Is there a gap in a chain that penalizes one entangled pair state?

Each site of an infinite chain has the states |0⟩, |1⟩, |2⟩, and H = Σhᵢ, where hᵢ acts on 2 consecutive sites as P₁, the projector on
P₁: 2|02⟩ − 2|10⟩ + 3|21⟩
Bound Δ, the infimum of the positive spectrum over all finite defects and domain walls between zero-energy states.

All bounds are rounded outwards (lower ones down, upper ones up). The percentage after “at least” comes from the printed bounds, and is rounded down.

Up to period 3, the repeating patterns on which no term acts are 0, 1, 2 and 012.

Upper bounds. H maps a finite defect in such patterns only to other shapes and positions of it, and any positive level among these is at least Δ (z is the Bloch phase per step, tried at ±1). A search of hundreds of defects for low levels gave these examples:
- …111 0 222… and …111 21 222… form a closed class, which travels in steps of 1. On it 17H = [[8−4z−4z⁻¹,−6+6z⁻¹], [−6+6z,9]]. At z = 1 there is 1 zero mode, and the next level is 9/17.
- …000 2 111… and …000 10 111… form a closed class, which travels in steps of 1. On it 17H = [[13+6z+6z⁻¹,−4−6z⁻¹], [−4−6z,4]]. At z = −1 there is 1 zero mode, and the next level is 5/17.

On 3 sites, h₁+h₂ splits the strings on which it acts into connected classes:
002 010 021 101 211 (and 1 more with this spectrum): [[4,−4,6,0,0], [−4,4,−6,0,0], [6,−6,13,−4,6], [0,0,−4,4,−6], [0,0,6,−6,9]]/17, eigenvalues 0 (×3), 11/17, 23/17
022 102 110 121 212: [[4,−4,0,0,6], [−4,8,−4,6,−6], [0,−4,4,−6,0], [0,6,−6,9,0], [6,−6,0,0,9]]/17, eigenvalues 0 (×3), 13/17, 21/17

Lower bounds. Let εₘ be the least nonzero level of m consecutive terms with open ends. Terms more than 1 apart commute, so their products are ≥ 0, and ‖h‖ ≤ 1. Squaring the block and adding its translates, as Knabe did, then gives Δ ≥ (mεₘ − 1)/(m − 1). A semidefinite program also finds a γ for which H² − γH splits into positive m-term pieces and positive distant products, so Δ ≥ γ.
m | largest matrix | εₘ ≥ | in the class of | Knabe | unknowns in the program | γ | seconds
2 | 5 | 11/17 | 002 | 5/17 | 1 | 5/17 | 0.01
3 | 15 | 0.5008 | 0002 | 0.2512 | – | not run | <0.01
4 | 29 | 0.4289 | 00002 | 0.238 | – | not run | 0.01
5 | 87 | 0.3886 | 000002 | 0.235 | – | not run | 0.04
6 | 181 | 0.3640 | 0000002 | 0.2368 | – | not run | 0.2

A short certificate, checked exactly, is M = {h₁,h₂} + (6/17)h₁ + (6/17)h₂ ≥ 0, with h² = h. The anticommutators have total weight 1 at distance 1, as in H², and farther terms commute and have products ≥ 0. So the translates of M add up to at most H² − (5/17)H, and Δ ≥ 5/17. On each class of connected states on which a term acts, M is
002 010 021 101 211 (and 1 more with this spectrum): [[24,−24,60,−24,36], [−24,24,−60,24,−36], [60,−60,150,−60,90], [−24,24,−60,24,−36], [36,−36,90,−36,54]]/289, eigenvalues 0 (×4), 276/289
022 102 110 121 212: [[24,−40,16,−24,36], [−40,80,−40,60,−60], [16,−40,24,−36,24], [−24,60,−36,54,−36], [36,−60,24,−36,54]]/289, eigenvalues 0 (×3), 26/289, 210/289

The certificate meets the last defect's level, so Δ = 5/17 exactly. The level ε₆ exceeds Δ by at least 23%.